Two spin-½ fermions on a ring with a well

Two spin-½ fermions (ħ = m = 1) move in the continuum on a ring of circumference 4, with −2 ≤ x ≤ 2, in the potential v(x) = −0.5χ[−0.25, 0.25], where χ is 1 on its interval and 0 elsewhere. They have the Gaussian repulsion w(r) = 2 exp(−r²) along the chord r = (4/π)|sin(πΔx/4)|. E is the lowest singlet without flux. What does a flux Φ of half a quantum do?

Bounds, including those on w and one-particle levels, are rounded outwards (lower ones down, upper ones up). Tabulated gaps come from the printed numbers.

The lowest one-particle levels are:
Φ | orbital | free wavenumber | energy to first order in v | certified at least
0 | 1 | 0 | 0 − 0.063 | −0.072
0 | 2, 3 | ±(1/2)π | 1.234 − 0.063 ± 0.056 | 1.116, 1.227
½ | 1, 2 | ±(1/4)π | 0.308 − 0.063 ± 0.061 | 0.176, 0.306
Dropping w gives E ≥ −2 × 0.072 = −0.144, and w ≥ w(4/π) ≥ 0.395 raises that to 0.251.

A preliminary trial state gives E ≤ 0.8. Bazley's inequality w ≥ P[P(w + c)⁻¹P]⁻¹P − c holds for any projection P and shift c > 0. If P keeps the orbital products with energy under the cutoff 0.8 + c, all others stay at or above 0.8, and a finite matrix gives the bound. For the orbitals (1,1) alone, ⟨w⟩ ≈ 1.050 would become 1/0.88375 − 0.3 ≈ 0.832 at c = 0.3. The cutoff 1.1 keeps (1,1) and (1,2), where 1/(w + 0.3) ≈ [[0.884, −0.054], [−0.054, 0.641]]. From unrounded entries and orbital energies, H becomes [[0.695, 0.096], [0.096, 2.313]], which gives 0.689. The final trial state's main configurations in the first eight orbitals have these uncertified weights.
orbitals | energy | in that matrix's lowest state | in the final trial state
(1,1) | −2 × 0.072 = −0.144 | 0.9965 | 0.9562
(2,2) | 2 × 1.116 = 2.232 | left out | 0.0228
(3,3) | 2 × 1.227 = 2.454 | left out | 0.0178
(1,2) | −0.072 + 1.116 = 1.044 | 0.0035 | 0.0032
all others | – | under 0.0005 | under 0.0005

Rayleigh–Ritz gives upper bounds, and gaps are relative to w's effect, 0.934.
c | cutoff | states | lower | upper | gap | time
0.3 | 1.1 | 2 | 0.68 | 0.91 | 25% | 30 ms
3 | 3.8 | 6 | 0.79022 | 0.79050 | 0.030% | 20 ms
10 | 10.8 | 15 | 0.7903650 | 0.7903729 | 0.00085% | 30 ms
So 0.7903650 ≤ E ≤ 0.7903729. Even without w, the enclosures of the orbital energies would leave a gap of 5.1×10⁻⁶. The trial state has ⟨w⟩ ≈ 0.828 and largest natural occupations 1.918, 0.046, 0.036, under 0.001.

The same method encloses the other states.
state | bound without w | main orbitals and weight | lower | upper | minus E
lowest triplet at Φ = 0 | 1.044 | (1,2), over 99% | 1.6716344 | 1.6716404 | [0.8812615, 0.8812754]
lowest singlet at Φ = ½ | 0.352 | (1,2), 96% | 1.3790660 | 1.3790713 | [0.5886931, 0.5887063]
lowest triplet at Φ = ½ | 0.482 | (1,2), over 99% | 1.1159123 | 1.1159169 | [0.3255394, 0.3255519]
The flux raises the ground state by between 0.3255394 and 0.3255519. The ground state is a singlet at Φ = 0 and a triplet at Φ = ½.

Other repulsions give:
w | ground state at Φ = 0 | at Φ = ½ | shift
0.2 exp(−r²) | singlet [−0.03861, −0.03860] | singlet [0.47940, 0.47942] | [0.51800, 0.51803]
0.5 exp(−r²) | singlet [0.11235, 0.11236] | triplet [0.64520, 0.64521] | [0.53284, 0.53286]
exp(−r²) | singlet [0.35191, 0.35192] | triplet [0.80428, 0.80430] | [0.45236, 0.45239]
3 exp(−r²) | singlet [1.18423, 1.18425] | triplet [1.41972, 1.41973] | [0.23547, 0.23550]